The first electron miniband of a CdZnSe/ZnSe superlattice with four layers in 9 nm

At zero in-plane momentum, an electron's envelope u(z) has H = −(d/dz) p (d/dz) + V, with p = (38.1/m) meV nm² for a relative mass m. These model layers repeat without end:

layer | material | d (nm) | V (meV) | m
1 | ZnSe | 0.5 | 250 | 0.16
2 | Cd0.3Zn0.7Se | 3 | 0 | 0.14
3 | ZnSe | 2 | 250 | 0.16
4 | Cd0.3Zn0.7Se | 3.5 | 0 | 0.14

Enclose miniband 1 for all Bloch vectors, in meV.

All bounds are rounded outwards (lower ones down, upper ones up). Widths, gaps and percentages come from the printed bounds.

A free (Neumann) cut lets u jump, so it can only lower the levels. A hard (Dirichlet) one forces u = 0, and can only raise them. Neither leaves any dependence on the Bloch vector. Cutting all four interfaces leaves boxes with levels V + p(jπ/d)², from j = 0 if free and j = 1 if hard. Here p ≈ 238.125, 272.14, 238.125, 272.14 and pπ²/d² ≈ 9401, 298.4, 587.5, 219.3. Rounded outwards, the free levels start 0, 0 and the hard ones 220, 299.

Cutting through the middles of layers 1 and 3 leaves two wells.

between layers | lowest free levels ≥ | lowest hard levels ≤
1 and 3 | 51.9 | 156.5
3 and 1 | 44.0, 231.8 | 124.7, 495.9

Sorted, these put miniband 1 in [44.0, 124.7] and miniband 2 above 51.9, which doesn't separate them.

Each level is certified by a count. A layer's solution with end values u and w gives ⟨H − E⟩ = a(u² + w²) − 2buw, where q = √(|E − V|/p), a = pq cot qd and b = pq/sin qd (hyperbolic if E < V). Adding these forms gives an exact Schur complement, a cyclic matrix in which neighbouring interfaces couple by −b (the last by +b if u is antiperiodic). So the levels below E number Σ ⌊qd/π⌋, over layers with E > V, plus that matrix's negative pivots (Wittrick–Williams).

By Floquet theory the bottom of miniband 1 is the first periodic level. At E = 47.5, with p and q unrounded in the later columns:

layer | E − V | q | qd | a | b
1 | −202.5 | 0.9222 | 0.461 | 509.53 | 459.78
2 | 47.5 | 0.4178 | 1.253 | 37.36 | 119.68
3 | −202.5 | 0.9222 | 1.844 | 230.85 | 71.23
4 | 47.5 | 0.4178 | 1.462 | 12.39 | 114.37

From the interface before layer 1, the diagonal is 521.92, 546.89, 268.21, 243.24 and the corner entry −114.37. These rounded entries have pivots 522, 142, 167, 0.66, of the same signs as the exact ones, so the count is 0 + 0 = 0 and the bottom is above 47.5.

The top of miniband 1 is the first antiperiodic level. At E = 59.2:

layer | E − V | q | qd | a | b
1 | −190.8 | 0.8951 | 0.448 | 507.63 | 460.71
2 | 59.2 | 0.4664 | 1.399 | 22.00 | 128.82
3 | −190.8 | 0.8951 | 1.790 | 225.37 | 73.20
4 | 59.2 | 0.4664 | 1.632 | −7.83 | 127.17

From the interface before layer 1, the diagonal is 499.80, 529.63, 247.37, 217.54 and the corner entry 127.17. These rounded entries have pivots 500, 105, 89.3, −1.7, of the same signs as the exact ones, so the count is 0 + 1 = 1 and the top is below 59.2.

Bisecting on the same count gives the levels for each choice of cut:

cut at | bottom ≥ | top ≤ | excess over the last row's width | time
every interface | 0 | 220 | 1795% | –
every barrier | 44.0 | 124.7 | 595% | 0.1 s
middle of layer 1 only | 46.4 | 102.0 | 379% | 70 ms on average
middle of layer 2 only | 41.6 | 75.3 | 190% | –
middle of layer 3 only | 47.50 | 59.20 | 0.78% | –
middle of layer 4 only | 42.0 | 85.4 | 274% | –
no cut | 47.53 | 59.14 | – | 24 ms

The free cut in layer 1 loses about 1.1 at the bottom. Adding γu² just after it and subtracting γu² just before it changes nothing in the uncut crystal, but makes the bound 47.23 at γ = −6.5, 47.53 at γ = −13 and 46.17 at γ = −26 meV nm. These γ are chosen from the uncut crystal's edge state, as about half, once and twice its p(du/dz)/u ≈ −12.9 there.

With no cut, the bottom is also at most 47.54 and the top at least 59.13, so the width lies in [11.59, 11.61]. Miniband 2 starts in [105.82, 105.83], so the gap above lies in [46.68, 46.70].